⁶⁸As in the p3/2–f5/2–p1/2 shell model with a contact force, spin 0

⁶⁸As is modelled as five protons and seven neutrons outside an inert ⁵⁶Ni core, in the finite basis of the orbits 1p3/2, 0f5/2 and 1p1/2 at ε = 0, 0.8 and 1.1 MeV. They interact only through the contact force −C b³ δ(r₁ − r₂), for oscillator orbitals of length b, with C = 70 MeV for pairs of isospin 0 and 50 MeV for isospin 1. Bound E, the lowest of the 2,533 levels with spin I = 0.

Bounds are rounded outwards (lower ones down, upper ones up). Gaps come from the printed numbers.

Diagonal elements of the interaction V, in MeV:
p3/2–p3/2, J = 0…3: −1.80, −1.51, −0.36, −1.51
p3/2–f5/2, J = 1…4: −1.73, −0.68, −0.36, −0.68 (T = 0) and 0, −0.12, 0, −0.39 (T = 1)
p3/2–p1/2, J = 1, 2: −2.52, −1.51 (T = 0) and 0, −0.72 (T = 1)
f5/2–f5/2, J = 0…5: −1.82, −1.39, −0.42, −0.78, −0.17, −1.22
f5/2–p1/2, J = 2, 3: −0.38, −0.96 (T = 0) and −0.41, 0 (T = 1)
p1/2–p1/2, J = 0, 1: −0.90, −1.26
Between J = 0 pairs in p3/2, f5/2, p1/2, V ≈ [−1.80, −0.84, −1.27; −0.84, −1.82, −0.59; −1.27, −0.59, −0.90].

Average over all determinants of protons (p3/2)⁴ (f5/2)¹, neutrons (p3/2)⁴ (f5/2)³. Pair counts times means of the unrounded V, isospin 0 then 1, are 10·(−1.513) + 18·(−0.600) for p3/2–p3/2, 8·(−0.719) + 24·(−0.171) for p3/2–f5/2 and 1.75·(−1.094) + 4.25·(−0.365) for f5/2–f5/2. With Σε = 3.2, this centroid, taken without regard to spin, is −36.05.

H is the sum over 66 pairs of V + (ε₁ + ε₂)/11, whose lowest eigenvalues, with their (J, T), are at least −3.924 (1, 0), −3.291 (0, 1), −2.229 (1, 0), −1.584 (3, 0) and −1.443 (2, 0). So E ≥ 66·(−3.924) ≥ −258.99. By Yang's bound one pair state holds at most 12·14/(2·24) = 7/2 pairs, so filling the multiplets gives E ≥ (21/2)·(−3.924) + (21/2)·(−3.291) + (21/2)·(−2.229) + (49/2)·(−1.584) + 10·(−1.443) ≥ −152.40.

Minimizing ⟨H⟩ over two-body density matrices that obey necessary conditions gives a lower bound. Coupled to good angular momentum, the matrix has 63 entries, with ⟨I²⟩ = 0 and ⟨T²⟩ ≥ 2. D, Q and G require ⟨O†O⟩ ≥ 0 for O = aa, a†a† and a†a, and T1 and T2 require ⟨O†O + OO†⟩ ≥ 0 for a†a†a† and a†a†a, in blocks labelled by the rank and isospin of O. Where a row's optimum clearly violates a block not yet imposed, one is named. The last row gives up isospin averaging, to fix exactly Z = 5 valence protons.
conditions | blocks, largest size | E ≥ | gap | violated eigenvalue | time
D | 10, 5 | −168.32 | 1217% | G(1, 0): −8.3 | 30 ms
DQ | 20, 5 | −159.28 | 1127% | G(1, 0): −5.0 | 50 ms
DG | 22, 8 | −55.03 | 89% | Q(2, 0): −0.018 | 0.1 s
DQG | 32, 8 | −55.01 | 89% | T2(1/2, 1/2): −0.13 | 0.1 s
+T1 | 45, 22 | −53.98 | 79% | T2(1/2, 1/2): −0.043 | 0.2 s
+T2 | 60, 66 | −52.90 | 68% | – | 2 s
+sharp Z | 64, 130 | −50.34 | 42% | – | 16 s
From above, diagonalization (69,784 states, 56 s) gives −46.09. So −50.34 ≤ E ≤ −46.09 MeV, with the lower bound from the +sharp Z row, whose own certificate isn't printed. Gaps to that upper bound are shares of 10.04 MeV, the trial state's gain below the centroid.

In the trial state, the DQG certificate's squares make up its gap of 8.92 MeV (G 78%, D 19%, Q 3%). Of its 12 G blocks, these matter most. Listed, from unrounded values, are the lowest eigenvalue at the DQ optimum, the MeV lost if the block is dropped, its squares' value in the trial state, and the main transitions in its leading square (where that is well determined).
block | eigenvalue | loss | value | transitions
(1, 1) | −2.47 | 4.6 | 2.76 | 30% p3/2→p3/2, 24% p1/2→p3/2, 23% f5/2→f5/2
(1, 0) | −5.00 | 3.9 | 0.37 | –
(2, 0) | −4.75 | 2.5 | 1.19 | 55% f5/2→p1/2, 21% f5/2→p3/2, 11% f5/2→f5/2
(3, 0) | −4.51 | 1.5 | 0.27 | 84% f5/2→f5/2, 7% f5/2→p1/2, 5% f5/2→p3/2
(4, 0) | −2.46 | 0.51 | 0.60 | 86% f5/2→p3/2, 11% p3/2→f5/2
(2, 1) | −1.25 | 0.43 | 1.31 | 39% f5/2→f5/2, 20% p1/2→p3/2, 19% p3/2→p3/2
(0, 1) | −2.22 | 0.084 | 0.26 | 55% p3/2→p3/2, 39% f5/2→f5/2, 6% p1/2→p1/2
(3, 1) | −1.17 | 0.0064 | 0.11 | 56% f5/2→f5/2, 28% f5/2→p1/2, 12% p3/2→p3/2

The orbits' occupations (uncertified), and the number of pairs in the fullest J = 0 isotriplet:
optimum | p3/2 | f5/2 | p1/2 | pairs
DQ | 4.00 | 6.00 | 2.00 | 41.50
DQG | 6.77 | 1.93 | 3.30 | 3.04
+T1 | 7.24 | 1.21 | 3.55 | 2.90
+T2 | 7.68 | 0.57 | 3.75 | 2.93
diagonalization | 7.33 | 2.16 | 2.51 | 2.94

With ⟨H⟩ ≤ −46.09 added, the last rung proves that the lowest state has, on average, 4.73 to 8.00 nucleons in p3/2, 1.29 to 4.81 in f5/2 and 1.04 to 4.00 in p1/2.